TE gap above band 6 of a square photonic crystal of round holes, with plane group p4

Light in the plane of an infinite crystal obeys −∇·(∇H/ε) = (2πν)² H, for the field perpendicular to the plane, where ν is 1 over the vacuum wavelength. The cell is spanned by perpendicular vectors of length 1. With centres in fractional coordinates, ε = 1 in discs of radius 0.17 centred at (0.15, 0.35), (0.35, 0.85), (0.65, 0.15) and (0.85, 0.65); ε = 1 in a disc of radius 0.08 centred at (1/2, 1/2); and ε = 16 elsewhere. Bound max ν₆(k) and min ν₇(k) over the Brillouin zone.

Bounds, including that on |k|, are rounded outwards (lower ones down, upper ones up). So are the percentages that bound gap/midgap, which come from the printed bounds on ν.

Wave vectors are listed in the reciprocal basis, so exp(2πi G·r) is periodic for integers G = (h, j), and |G|² = h² + j². The discs fill f = 4×π×0.17² ≈ 0.3632 and π×0.08² ≈ 0.020106 of the cell. So 1/ε has mean 0.4218 and Fourier coefficients (15/16) × Σ f F S, where F = 2J₁(x)/x at x = 2π|G| × radius, and S is the mean of exp(−2πi G·r) over the centres. These are the first few, with each entry calculated from unrounded values:

G | G² | x | F | S | coefficient
(1, 0) | 1 | 1.07, 0.50 | 0.864, 0.969 | 0, −1 | −0.0183
(1, 1) | 2 | 1.51, 0.71 | 0.741, 0.938 | −0.345, 1 | −0.0694
(2, 0) | 4 | 2.14, 1.01 | 0.528, 0.879 | −0.309, 1 | −0.0390
(2, 1) | 5 | 2.39, 1.12 | 0.438, 0.850 | −0.769, −1 | −0.1307
(1, 2) | 5 | 2.39, 1.12 | 0.438, 0.850 | 0.769, −1 | 0.0986
(2, 2) | 8 | 3.02, 1.42 | 0.219, 0.768 | 0.095, 1 | 0.0216
(3, 0) | 9 | 3.20, 1.51 | 0.162, 0.741 | 0, −1 | −0.0140

Write [g] for a function's matrix in the kept plane waves. Ritz's method, with [1/ε], gives upper bounds. By Cauchy–Schwarz, multiplication by a positive g is at least the operator that is [1/g]⁻¹ on those waves and 0 on the rest. Apply that to g = 1/ε − 1/c, with a constant c > 16. The omitted waves then decouple and see ε = c. So replacing [1/ε] by 1/c + [1/g]⁻¹ gives lower bounds, so long as each omitted wave has |k + G|² ≥ cν².

Symmetry and time reversal leave 1/4 of the zone, a triangle with corners Γ = (0, 0), M = (1/2, 1/2) and M′ = (1/2, −1/2). There |k| ≤ 0.7072, so c = (least omitted |G| − 0.7072)²/0.62², rounded down, serves up to ν = 0.62. The usual inverse rule, [ε]⁻¹, is the limit c → ∞, which has no such guarantee. Where a coarse search puts the edges:

waves | next G² | c | ν₆ at M | ν₇ at (1/4, 0) | ν₇ by the inverse rule | time
21 | 8 | 11.7 | ≤ 0.846, no lower bound | ≤ 0.901, no lower bound | 0.514 | 5 ms
61 | 20 | 36.8 | [0.458, 0.685] | [0.509, 0.767] | 0.538 | 14 ms
193 | 64 | 138 | [0.471, 0.520] | [0.535, 0.616] | 0.538 | 63 ms
593 | 193 | 452 | [0.472, 0.495] | [0.540, 0.584] | 0.541 | 0.8 s

With 593 waves, the symmetry points and corners have:

k | vacuum ν² | ν₆ | ν₇
Γ | 0, 1 (×4), 2 (×4) | [0.451, 0.471] | [0.553, 0.597]
X = (1/2, 0) | 1/4 (×2), 5/4 (×4), 9/4 (×2) | [0.429, 0.451] | [0.561, 0.605]
M | 1/2 (×4), 5/2 (×8) | [0.472, 0.495] | [0.582, 0.621]

The quadratic form is convex in k. So on a triangle, the top Ritz value in the centre's six lowest states is greatest at a corner, and bounds ν₆ from above. Five triangles give ν₆ ≤ 0.541:

corners | its ν there
Γ, (1/4, 1/4), (1/2, 0) | 0.501, 0.489, 0.486
Γ, (1/2, 0), (1/4, −1/4) | 0.501, 0.492, 0.488
(1/4, −1/4), (1/2, 0), M′ | 0.491, 0.485, 0.541
(1/4, 1/4), (1/2, 1/4), (1/2, 0) | 0.497, 0.485, 0.466
(1/4, 1/4), M, (1/2, 1/4) | 0.493, 0.521, 0.488

For ν₇, take the lower-bound form, replace it by its tangent in k at the centre, and add a large penalty, of rank six, on its own six lowest states there. The least eigenvalue is then at most ν₇², and concave in k, so it's least at a corner. Five triangles give ν₇ ≥ 0.529:

corners | its ν there
Γ, (1/4, 1/4), (1/4, 0) | 0.541, 0.536, 0.535
Γ, (1/2, 0), (1/4, −1/4) | 0.529, 0.535, 0.540
(1/4, −1/4), (1/2, 0), M′ | 0.540, 0.537, 0.564
(1/4, 0), (1/4, 1/4), (1/2, 0) | 0.536, 0.539, 0.551
(1/4, 1/4), M, (1/2, 0) | 0.538, 0.559, 0.540

Now bisect the worst cell repeatedly, each half keeping its parent's bound if that is better.

triangles | max ν₆ ≤ | min ν₇ ≥ | gap/midgap ≥ | time
1 + 1 | 0.637 | 0.480 | not proved | 0.3 s
5 + 5 | 0.541 | 0.529 | not proved | 2.0 s
20 + 20 | 0.496 | 0.537 | 7.9% | 9.0 s
20 + 80 | 0.496 | 0.539 | 8.3% | 31 s

So 0.496 < ν < 0.539 has no TE mode. Conversely ν₆ ≥ 0.472 at M and ν₇ ≤ 0.584 at (1/4, 0), which encloses both edges and limits the ratio to 21.3%. Before rounding, the cutoff's uncertainty in those two levels makes up nearly all of the enclosures' combined width. Those two Ritz states hold 92% and 75% of their electric energy where ε = 16.

With 293 waves and other sizes:

radius | max ν₆ | min ν₇
0.155, 0.065 | [0.449, 0.473] | [0.485, 0.543]
0.165, 0.075 | [0.463, 0.494] | [0.518, 0.597]
0.175, 0.085 | [0.480, 0.522] | [0.556, 0.639]
0.185, 0.095 | [0.503, 0.566] | [0.600, 0.687]